Excited levels of the Cornell potential for bottomonium, bounded by tangent power laws

In the continuum in three dimensions, H = −0.2∇² + V(r), in GeV and GeV⁻¹, for two quarks of mass 5, with V(r) = −0.4/r + 0.15r. A level (n,ℓ) has n radial nodes and angular momentum ℓ. Bound (0,5), (1,4), (0,6), (2,3), (0,8), (6,0), (2,8), (0,12) and (0,20), with errors relative to each level's kinetic energy.

Bounds are rounded outwards (lower ones down, upper ones up). Errors and gaps come from the printed numbers.

Here V′ = 0.4/r² + 0.15 is positive, and V″ = −0.8/r³. If V is a convex function of h(r), each tangent c + a h lies below V and bounds every level from below, by min–max. Concavity gives upper bounds. Any contact radius t is valid. The tables round the best t, and give the tangent's a and c, the level in the potential a h, and the bound that results. Errors are measured from the middle of the node count's intervals, in the last table.

For h = −1/r, rV″ + 2V′ = 0.3 is positive, so V is convex in h. Then a = 0.4 + 0.15t² and c = 0.3t. The Coulomb levels give E ≥ c − 1.25a²/N², with N = n + ℓ + 1. This is best where t³V′ = 0.4t + 0.15t³ equals 0.4N².
level | N | t | a | c | level of a h | lower | error
(0,5) | 6 | 4.4 | 3.304 | 1.32000 | −0.37904 | 0.940 | 11%
(1,4) | 6 | 4.4 | 3.304 | 1.32000 | −0.37904 | 0.940 | 30%
(0,6) | 7 | 4.9 | 4.0015 | 1.4700 | −0.4085 | 1.061 | 9.4%
(2,3) | 6 | 4.4 | 3.304 | 1.32000 | −0.37904 | 0.940 | 46%
(0,8) | 9 | 5.9 | 5.6215 | 1.7700 | −0.4877 | 1.282 | 7.6%
(6,0) | 7 | 4.9 | 4.0015 | 1.4700 | −0.4085 | 1.061 | 82%
(2,8) | 11 | 6.7 | 7.1335 | 2.0100 | −0.5257 | 1.484 | 29%
(0,12) | 13 | 7.6 | 9.064 | 2.2800 | −0.6077 | 1.672 | 5.4%
(0,20) | 21 | 10.5 | 16.9375 | 3.1500 | −0.8131 | 2.336 | 3.5%

For h = r², rV″ − V′ = −1.2/r² − 0.15 is negative, so V is concave in h. Then a = 0.2/t³ + 0.075/t and c = 0.075t − 0.6/t. The oscillator gives E ≤ c + M√(0.2a), with M = 4n + 2ℓ + 3. This is best where t³V′ = 0.4t + 0.15t³ equals 0.1M².
level | M | t | a | c | level of a h | upper | error
(0,5) | 13 | 4.6 | 0.018359 | 0.2146 | 0.7877 | 1.003 | 5.4%
(1,4) | 15 | 5.1 | 0.016214 | 0.2649 | 0.8542 | 1.120 | 14%
(0,6) | 15 | 5.1 | 0.016214 | 0.2649 | 0.8542 | 1.120 | 4.6%
(2,3) | 17 | 5.6 | 0.014532 | 0.3129 | 0.9165 | 1.230 | 19%
(0,8) | 19 | 6.1 | 0.0131762 | 0.3591 | 0.9754 | 1.335 | 3.4%
(6,0) | 27 | 7.7 | 0.010178 | 0.4996 | 1.2182 | 1.718 | 29%
(2,8) | 27 | 7.7 | 0.010178 | 0.4996 | 1.2182 | 1.718 | 11%
(0,12) | 27 | 7.7 | 0.010178 | 0.4996 | 1.2182 | 1.718 | 2.2%
(0,20) | 43 | 10.6 | 0.0072434 | 0.73840 | 1.63665 | 2.376 | 1.4%

For h = r, V″ = −0.8/r³ is negative, so V is concave in h. Then a = 0.4/t² + 0.15 and c = −0.8/t. By scaling, E ≤ c + 0.2ε(5a)^(2/3), where ε is a node-count bound for −∇² + r.
level | ε | t | a | c | level of a h | upper | error
(0,5) | 6.4931 | 4.6 | 0.168904 | −0.17391 | 1.16026 | 0.9864 | 1.1%
(1,4) | 6.9993 | 5 | 0.16600 | −0.1600 | 1.2363 | 1.077 | 3.2%
(0,6) | 7.156 | 5.1 | 0.165379 | −0.15686 | 1.26086 | 1.1040 | 0.79%
(2,3) | 7.5047 | 5.3 | 0.16424 | −0.1509 | 1.3162 | 1.166 | 4.9%
(0,8) | 8.3982 | 6 | 0.161111 | −0.13333 | 1.45416 | 1.3209 | 0.46%
(6,0) | 10.041 | 7.2 | 0.15772 | −0.1111 | 1.7141 | 1.603 | 9.9%
(2,8) | 10.383 | 7.5 | 0.157111 | −0.10667 | 1.76795 | 1.6613 | 1.3%
(0,12) | 10.645 | 7.7 | 0.156747 | −0.10390 | 1.80976 | 1.7059 | 0.21%
(0,20) | 14.553 | 10.6 | 0.1535600 | −0.075472 | 2.440514 | 2.36505 | 0.084%

A validated node count gives the true levels. They are shown with the gap between the best bounds above, the uncertified kinetic energy and mean radius, and the local power 1 + rV″/V′ there:
level | E between | envelope gap | ⟨T⟩ | ⟨r⟩ | power
(0,5) | 0.98199 and 0.98200 | 12% | 0.389 | 4.57 | 0.77
(1,4) | 1.0636 and 1.0637 | 33% | 0.417 | 4.94 | 0.80
(0,6) | 1.10065 and 1.10066 | 10% | 0.422 | 5.07 | 0.81
(2,3) | 1.1442 and 1.1443 | 51% | 0.446 | 5.30 | 0.83
(0,8) | 1.31865 and 1.31866 | 8.0% | 0.485 | 6.01 | 0.86
(6,0) | 1.5443 and 1.5444 | 92% | 0.591 | 7.12 | 0.90
(2,8) | 1.65362 and 1.65363 | 30% | 0.592 | 7.49 | 0.91
(0,12) | 1.70461 and 1.70462 | 5.6% | 0.604 | 7.69 | 0.91
(0,20) | 2.364369 and 2.364370 | 3.6% | 0.814 | 10.6 | 0.95

Of the eight steps between these levels in order of energy, the envelopes prove (2,3) < (0,8), (2,8) < (0,12) and (0,12) < (0,20). Convexity in −1/r itself (Baumgartner–Grosse–Martin) puts (1,4) above (0,5) and (2,3) above (1,4), in fact by 0.082 and 0.081. Concavity in r² puts (1,4) below (0,6), in fact by 0.037.